Bottom of the lowest band, from local energies, in a hexagonal lattice with plane group p6mm

A particle in the infinite continuum has H = −∇² + V, where

V = 4 C₁ − 1.5 C₂
C₁ = cos 2x + cos 2y + cos(2x − 2y)
C₂ = cos(3x − 2y) + cos(3x − y) + cos(2x − 3y) + cos(2x + y) + cos(x − 3y) + cos(x + 2y)

The coordinates are the phases bᵢ·r of the cell's reciprocal basis, so ∇² = ∂x² + ∂x∂y + ∂y², with energies in units of ħ²b₁²/2m. Reciprocal vectors G = (h, j) have integer entries, and |G|² = h² + hj + j². Bound the least energy E₀, which is measured from V's mean.

Bounds are rounded outwards (lower ones down, upper ones up). Percentages come from the printed numbers.

Term by term V ≥ −(4×3 + 1.5×6) = −21, and subdividing the cell proves V ≥ v = −10.2. To improve on E₀ ≥ −10.2, write H = (∇ + ∇S)†·(∇ + ∇S) + ε, with S real and periodic. Here ε = V + ∇²S − |∇S|² is the local energy of exp(−S). The first term is nonnegative and annihilates exp(−S), so min ε ≤ E₀ ≤ max ε (Barta).

Build S from C₁ and C₂. Each symmetrized wave C below has −∇²C = tC, so its coefficient in ∇Cᵢ·∇Cⱼ is that in CᵢCⱼ times (tᵢ + tⱼ − t)/2.

wave | t | size at most
C₁ | 4 | 3
C₂ | 7 | 6
C₃ = cos x + cos y + cos(x − y) | 1 | 3
C₄ = cos(2x − y) + cos(x − 2y) + cos(x + y) | 3 | 3
C₅ = cos 3x + cos 3y + cos(3x − 3y) | 9 | 3
C₆ = cos(4x − 2y) + cos(2x − 4y) + cos(2x + 2y) | 12 | 3
C₇ = cos(4x − 3y) + cos(4x − y) + cos(3x − 4y) + cos(3x + y) + cos(x − 4y) + cos(x + 3y) | 13 | 6
C₈ = cos 4x + cos 4y + cos(4x − 4y) | 16 | 3
C₉ = cos(5x − 3y) + cos(5x − 2y) + cos(3x − 5y) + cos(3x + 2y) + cos(2x − 5y) + cos(2x + 3y) | 19 | 6
C₁₀ = cos(5x − 4y) + cos(5x − y) + cos(4x − 5y) + cos(4x + y) + cos(x − 5y) + cos(x + 4y) | 21 | 6
C₁₁ = cos 5x + cos 5y + cos(5x − 5y) | 25 | 3
C₁₂ = cos(6x − 3y) + cos(3x − 6y) + cos(3x + 3y) | 27 | 3
C₁₃ = cos(6x − 4y) + cos(6x − 2y) + cos(4x − 6y) + cos(4x + 2y) + cos(2x − 6y) + cos(2x + 4y) | 28 | 6

C₁² = 3/2 + C₁ + C₆ + (1/2) C₈, so |∇C₁|² = 6 + 2 C₁ − 2 C₆ − 2 C₈
C₁C₂ = C₃ + C₄ + C₅ + (1/2) C₇ + (1/2) C₉ + (1/2) C₁₀, so ∇C₁·∇C₂ = 5 C₃ + 4 C₄ + C₅ − (1/2) C₇ − 2 C₉ − (5/2) C₁₀
C₂² = 3 + C₃ + C₄ + C₂ + C₆ + C₈ + C₁₀ + C₁₁ + C₁₂ + (1/2) C₁₃, so |∇C₂|² = 21 + (13/2) C₃ + (11/2) C₄ + (7/2) C₂ + C₆ − C₈ − (7/2) C₁₀ − (11/2) C₁₁ − (13/2) C₁₂ − (7/2) C₁₃

For S = s₁C₁ + s₂C₂, ε has mean −6 s₁² − 21 s₂², and its terms include C₁ times 4 − 4 s₁ − 2 s₁² and C₂ times −1.5 − 7 s₂ − 3.5 s₂².

The coefficients 1 and −3/14 would make ∇²S cancel V. Tuned for a term-by-term estimate, S = 0.13 C₁ − 0.19 C₂ gives
ε = −0.8595 + 3.4462 C₁ − 0.29635 C₂ + 0.01235 C₃ − 0.00095 C₄ + 0.0494 C₅ − 0.0023 C₆ − 0.0247 C₇ + 0.0699 C₈ − 0.0988 C₉ + 0.00285 C₁₀ + 0.19855 C₁₁ + 0.23465 C₁₂ + 0.12635 C₁₃.
The waves add up to at most 15.338 in size, so E₀ ≥ −16.20, which is no better than v.

Tuned for the true minimum, S = 0.42 C₁ − 0.14 C₂ gives
ε = −1.47 + 1.9672 C₁ − 0.5886 C₂ + 0.4606 C₃ + 0.3626 C₄ + 0.1176 C₅ + 0.3332 C₆ − 0.0588 C₇ + 0.3724 C₈ − 0.2352 C₉ − 0.2254 C₁₀ + 0.1078 C₁₁ + 0.1274 C₁₂ + 0.0686 C₁₃.
Subdivision proves −5.01 ≤ ε ≤ 8.1 everywhere.

Since min ε is concave in S, it can be maximized numerically, and then proved by subdivision. The listed waves join S in order of their terms' sizes in the last ε above. The shortfall is measured from the upper end of −3.8265 ≤ E₀ ≤ −3.8264, which Ritz's method and a Schur complement give in 506 fully symmetric functions (the ground state is positive, so it has that symmetry).

waves in S | rounded coefficients of C₁, C₂ | E₀ ≥ | relative shortfall | time
C₁ and C₂ | 0.42, −0.15 | −4.98 | 30% | 22 ms
+ C₃, C₉ | 0.35, −0.21 | −4.64 | 21% | 67 ms
+ C₄, C₈, C₁₀ | 0.52, −0.17 | −4.27 | 12% | 0.2 s
+ C₅, C₆, C₇, C₁₁, C₁₂, C₁₃ | 0.57, −0.14 | −4.06 | 6.1% | 0.5 s
+ 13 more from the previous row's ε | 0.65, −0.16 | −3.881 | 1.4% | 3.7 s

Add one wave to C₁ and C₂ and optimize again, for six of the eleven others. C₃ with a rounded coefficient of −0.17 gives E₀ ≥ −4.88 (removing 8.7% of the shortfall), C₄ with 0.056 gives −4.90 (6.9%), C₆ with −0.019 gives −4.88 (8.7%), C₈ with 0.014 gives −4.82 (14%), C₉ with −0.011 gives −4.77 (18%) and C₁₀ with −0.013 gives −4.88 (8.7%).

Second-order perturbation theory gives −4²×(3/2)/4 − 1.5²×3/7 ≈ −6.964, which is provably too low, by about 82% of |E₀|.